Sturmian bounds for H₆⁵⁺ as a piece of the diamond lattice

Nuclei 1–6, each of charge 1, are fixed at (0,2,2), (1,1,1), (2,0,2), (2,2,0), (3,3,1) and (4,2,2), in units of 1/√3. An electron in ℝ³, at distances r₁, …, r₆ from them, has H = −½Δ − 1/r₁ − … − 1/r₆ in atomic units. We enclose its ground energy E.

Bounds are rounded outwards (lower ones down, upper ones up), and the ratios Mv/v up for E's lower bound and down for its upper one. Gaps and percentages of −E come from the printed bounds.

The point group is C₁, and no two sites are equivalent. The table gives the distances Rᵢⱼ, the potential of the other charges Zⱼ, and ⟨H⟩ (rounded up) in each nucleus's own 1s orbital. Distances, overlaps and matrices are shown rounded, but used unrounded.
site | to 1 | to 2 | to 3 | to 4 | to 5 | to 6 | Σ Zⱼ/Rᵢⱼ | 1s energy
1 | 0 | 1 | 1.63 | 1.63 | 1.91 | 2.31 | 3.18 | −3.23
2 | 1 | 0 | 1 | 1 | 1.63 | 1.91 | 4.13 | −3.72
3 | 1.63 | 1 | 0 | 1.63 | 1.91 | 1.63 | 3.36 | −3.37
4 | 1.63 | 1 | 1.63 | 0 | 1 | 1.63 | 3.84 | −3.61
5 | 1.91 | 1.63 | 1.91 | 1 | 0 | 1 | 3.66 | −3.48
6 | 2.31 | 1.91 | 1.63 | 1.63 | 1 | 0 | 3.18 | −3.23
Site 2 gives E ≤ −3.72, and merging all 6 units of charge gives E ≥ −18.

In the inner product of −½Δ + k²/2, k/rᵢ = Σₙ Pᵢₙ/n, where Pᵢₙ projects on the n² Sturmians of shell n about site i (hydrogen orbitals, all with exponent k). So H ≥ −k²/2 exactly when K = Σ ZᵢPᵢₙ/n is at most k (Birman–Schwinger). Past shell N, replacing 1/n by 1/(N+1) raises K and gives a lower bound on E, while replacing it by 0 gives an upper bound. As Σₙ Pᵢₙ = 1, either leaves a finite matrix.

For N = 1, K ≤ 3 + ½Σ ZᵢPᵢ₁, and that sum's nonzero eigenvalues are those of Mᵢⱼ = S(Rᵢⱼ)Zⱼ, with the overlap S(R) = (1+kR)e^(−kR). For a positive v, the top one lies between the least and greatest (Mv)ᵢ/vᵢ (Collatz–Wielandt). At k = 3.7, S(1) = 0.116, S(1.63) = 0.017, S(1.91) = 0.0068 and S(2.31) = 0.0019. Here are M and a v:
M | 1 | 2 | 3 | 4 | 5 | 6 | v | Mv/v
1 | 1 | 0.116 | 0.017 | 0.017 | 0.007 | 0.002 | 1 | 1.159
2 | 0.116 | 1 | 0.116 | 0.116 | 0.017 | 0.007 | 1 | 1.373
3 | 0.017 | 0.116 | 1 | 0.017 | 0.007 | 0.017 | 1 | 1.174
4 | 0.017 | 0.116 | 0.017 | 1 | 0.116 | 0.017 | 1 | 1.283
5 | 0.007 | 0.017 | 0.007 | 0.116 | 1 | 0.116 | 1 | 1.263
6 | 0.002 | 0.007 | 0.017 | 0.017 | 0.116 | 1 | 1 | 1.159
So K ≤ 3 + 1.373/2 ≤ 3.7, and E ≥ −6.845.
For the upper bound, K ≥ Σ ZᵢPᵢ₁. At k = 2.05, S(1) = 0.393, S(1.63) = 0.153, S(1.91) = 0.097 and S(2.31) = 0.050. Here are M and a v:
M | 1 | 2 | 3 | 4 | 5 | 6 | v | Mv/v
1 | 1 | 0.393 | 0.153 | 0.153 | 0.097 | 0.050 | 7 | 2.064
2 | 0.393 | 1 | 0.393 | 0.393 | 0.153 | 0.097 | 10 | 2.083
3 | 0.153 | 0.393 | 1 | 0.153 | 0.097 | 0.153 | 7 | 2.152
4 | 0.153 | 0.393 | 0.153 | 1 | 0.393 | 0.153 | 9 | 2.125
5 | 0.097 | 0.153 | 0.097 | 0.393 | 1 | 0.393 | 8 | 2.097
6 | 0.050 | 0.097 | 0.153 | 0.153 | 0.393 | 1 | 6 | 2.152
So K reaches 2.064 ≥ 2.05, and E ≤ −2.10125.

More shells, with k tuned, give these bounds in interval arithmetic.
N | functions | tail 6/(N+1) | lower | upper | gap/(−E) | time
1 | 6 | 3 | −6.61 | −2.16 | 97% | 30 ms
2 | 30 | 2 | −4.90 | −3.43 | 32% | 20 ms
3 | 84 | 3/2 | −4.65 | −4.24 | 9.0% | 30 ms
4 | 180 | 6/5 | −4.602 | −4.503 | 2.2% | 50 ms
6 | 546 | 6/7 | −4.585 | −4.561 | 0.52% | 0.3 s
8 | 1224 | 2/3 | −4.5799 | −4.5701 | 0.21% | 1.6 s
9 | 1710 | 3/5 | −4.5789 | −4.5717 | 0.16% | 2.9 s
From N = 6 to 9 the gap falls like N^−3.0. The upper bound passes site 2's −3.72 by N = 3. An uncertified Ritz calculation in 294 Gaussians gives −4.5761.

A cut only misprices the weight beyond it. Here, uncertified, are the N = 9 trial state's weights ⟨Pᵢₙ⟩ in percent, the Gaussians' ⟨1/rᵢ⟩ = −∂E/∂Zᵢ, and the same derivative of the N = 2 lower bound.
site | n=1 | 2 | 3 | 4 | 5 | n>5 | ⟨1/rᵢ⟩ | at N=2
1 | 10.3 | 29.2 | 37.9 | 17.3 | 2.7 | 2.6 | 0.821 | 1.02
2 | 38.3 | 40.1 | 15.8 | 3.8 | 1.0 | 1.0 | 1.25 | 1.48
3 | 14.2 | 33.9 | 35.6 | 12.2 | 1.8 | 2.3 | 0.898 | 1.06
4 | 30.2 | 42.6 | 22.1 | 3.2 | 0.9 | 1.0 | 1.15 | 1.34
5 | 18.3 | 33.8 | 30.5 | 12.6 | 2.5 | 2.3 | 0.947 | 1.15
6 | 7.9 | 23.4 | 35.5 | 23.2 | 5.9 | 4.1 | 0.747 | 0.945
So ⟨−½Δ⟩ ≈ −4.576 + 0.821 + 1.25 + 0.898 + 1.15 + 0.947 + 0.747 ≈ 1.2. Cutting only some sites from 6 shells to 2 drops the lower bound from −4.585 to −4.663 for {6} (1.7% of −E), −4.637 for {1} (1.1%), −4.627 for {5} (0.92%), −4.623 for {3} (0.83%), −4.600 for {2} (0.33%) and −4.599 for {4} (0.31%).

Taking one nucleus away, with the others fixed, releases its repulsion less the rise in E:
removed | N | new E | repulsion lost | net energy released
1 | 10 | [−3.8481, −3.8434] | [3.1799, 3.1800] | [2.444, 2.457]
2 | 8 | [−3.5619, −3.5527] | [4.1346, 4.1347] | [3.108, 3.125]
3 | 10 | [−3.7866, −3.7816] | [3.3593, 3.3594] | [2.562, 2.575]
4 | 8 | [−3.5933, −3.5843] | [3.8371, 3.8372] | [2.842, 2.859]
5 | 10 | [−3.7736, −3.7686] | [3.6568, 3.6569] | [2.846, 2.859]
6 | 10 | [−3.9069, −3.9024] | [3.1799, 3.1800] | [2.503, 2.516]
Losing nucleus 2 provably releases most among these.